A donor in a parabolic well

The confinement has ω_z = 1. In effective atomic units and without spin, H = ½p² + ½z² − 1/r. Enclose E, the lowest level with L_z = m = 1 and odd parity under z → −z, in the 3D continuum.

Bounds, including intermediate ones, are rounded outwards (lower ones down, upper ones up), and each ε up to which W ≥ 0 is proved is rounded down. Gaps and percentages come from the printed numbers.

Expanded, H = H₀ − 1/r with H₀ = ½p² + ½z². Its spectrum in the sector starts at E₀ = 1.5·1 = 1.5.

Dropping the harmonic terms leaves the Coulomb level n = 3, so E ≥ −1/18. Giving 0.125p² to the attraction puts its level n = 3 at −(1/18)/0.25. Then H₀ − 0.125p² starts at 1.5·√0.75 ≥ 1.2990. Together, E ≥ 1.0767. From above, the trial function r² e^(−λr) with nℓ = 3d has ⟨H⟩ = 0.5λ² − (1/3)λ + 3/λ², and λ = 1.7 gives E ≤ 1.9164.

To prove E ≥ ε, show that H − ε has no negative eigenvalue. For a share t of the kinetic energy, write H − ε = [t(p² + λ²)/2 − 1/r] + W. The bracket is diagonal in the Sturmians, which are Coulomb functions with the common exponent λ and ⟨1/r⟩ = 1. Its entries are tλn − 1, with n = radial nodes + ℓ + 1, so only the first few are negative. If W ≥ 0, then W ≥ WP(PWP)⁻¹PW for any projector P (Aronszajn), and with P on a few Sturmians that leaves a finite matrix. For one function φ, with w = ⟨s, Wφ⟩ on each Sturmian s, the determinant changes sign, so that one negative eigenvalue is lifted, if ⟨φ, Wφ⟩ + Σw²/(tλn − 1) < 0. Sturmians left out of a table have w = 0.

Take t = 0.15, λ = 1.8 and ε = 1.13. Then H₀ − 0.075p² starts at 1.5·√0.85 ≥ 1.3829. That is at least ε + tλ²/2 = 1.373, so W ≥ 0. For the single Sturmian φ with nℓ = 3d,
  Wφ = [4.59/r − 2.75 + ½z²]φ.
The table has each operator's element between s and φ at λ = 1. By scaling, w is their sum with the weights −2.75/1.8 ≈ −1.52778 and 0.5/1.8³ ≈ 0.0857339, plus 4.59 for s = φ.
s (nℓ) | overlap | z² | w | tλn − 1 | w²/(tλn − 1)
3d | 3 | 18 | 1.550 | −0.19 | −12.64
4d | −√6/2 | −9√6 | −0.01890 | 0.08 | 0.0045
5d | 0 | 18√21/7 | 1.010 | 0.35 | 2.915
5g | 0 | 30√14/7 | 1.375 | 0.35 | 5.402
6d | 0 | −9√14/14 | −0.2062 | 0.62 | 0.06858
6g | 0 | −6√35/7 | −0.4348 | 0.62 | 0.3049
The last column and ⟨φ, Wφ⟩ = 1.550 add up to −2.4 < 0. That lifts the bracket's only negative entry, so E ≥ 1.13.

Now P takes all Sturmians with n ≤ N. The upper bound is Rayleigh–Ritz's in the same shells, with its own λ, and both are checked in interval arithmetic.
N | functions | λ | t | lower | upper | gap/binding | seconds, given λ
3 | 1 | 1.8 | 0.15 | 1.13 | 1.92 | 4.7 | 0.008
4 | 2 | 1.5 | 0.18 | 1.15 | 1.82 | 4.0 | 0.01
5 | 4 | 2 | 0.11 | 1.19 | 1.55 | 2.1 | 0.01
7 | 9 | 2 | 0.093 | 1.235 | 1.429 | 1.2 | 0.01
9 | 16 | 2.5 | 0.059 | 1.260 | 1.383 | 0.73 | 0.01
12 | 30 | 2 | 0.075 | 1.292 | 1.358 | 0.39 | 0.01
16 | 56 | 2.5 | 0.048 | 1.312 | 1.3397 | 0.16 | 0.02
22 | 110 | 2.5 | 0.044 | 1.3264 | 1.3331 | 0.040 | 0.03
30 | 210 | 3 | 0.032 | 1.33099 | 1.33184 | 0.0051 | 0.07
42 | 420 | 3 | 0.032 | 1.331670 | 1.3317052 | 2.1e-4 | 0.2
53 | 676 | 4 | 0.019 | 1.3316997 | 1.3317018 | 1.2e-5 | 0.8
The binding energy obeys 0.1682982 ≤ E₀ − E ≤ 0.1683003, and relative gaps use its lower end. The earlier lower bounds fall short of the best upper one by 824% (free atom), 152% (shared kinetic energy) and 120% (one-function projection). For a host like InP (mass 0.08, permittivity 12.5) the energy unit is 13.9 meV, so this level lies about 2.34 meV below E₀.

Keeping only the lowest angular momenta, at N = 30 and the same λ, with t searched afresh:
max ℓ | its weight in ψ at N = 53 (uncertified) | lower | upper
2 | 0.4294 | 1.12 | 1.79
4 | 0.2915 | 1.20 | 1.52
6 | 0.1496 | 1.242 | 1.422
8 | 0.0705 | 1.268 | 1.379
10 | 0.0322 | 1.287 | 1.357

At N = 30 and λ = 3, a small t leaves more Sturmians with tλn < 1, and a large t makes W ≥ 0 fail sooner:
t | 1/(tλ) | W ≥ 0 is proved up to ε = | lower
0.003 | 111 | 1.4842 | none found
0.008 | 41.7 | 1.4579 | none found
0.02 | 16.7 | 1.3949 | 1.3279
0.032 | 10.4 | 1.3318 | 1.33099
0.064 | 5.21 | 1.1632 | 1.163

The best Ritz function's moments (uncertified), with the first trial's in brackets, are ⟨1/r⟩ ≈ 0.289 (0.567), ⟨x² + y²⟩ ≈ 18.9 (2.77) and ⟨z²⟩ ≈ 1.48 (2.08).

Other levels, bounded the same way:
sector | level | lower | upper | level − E ≥ | ≤
m = 0, even in z | 1 | −0.24594 | −0.24589 | −1.57765 | −1.57758
m = 0, odd in z | 1 | 1.06623 | 1.06626 | −0.26548 | −0.26543
m = 1, even in z | 1 | 0.30513 | 0.30514 | −1.02658 | −1.02655

The sector's lowest level of H + gz² is concave in g, and its slope is the mean ⟨z²⟩. So the chords between lower bounds at ±g and E ≤ 1.3317018 enclose that mean.
g | lower at g | lower at −g | mean ≥ | ≤
0.1 | 1.4727307 | 1.1760033 | 1.41 | 1.56
0.01 | 1.3463916 | 1.3168629 | 1.468 | 1.484
0.002 | 1.3346495 | 1.3287440 | 1.4738 | 1.4789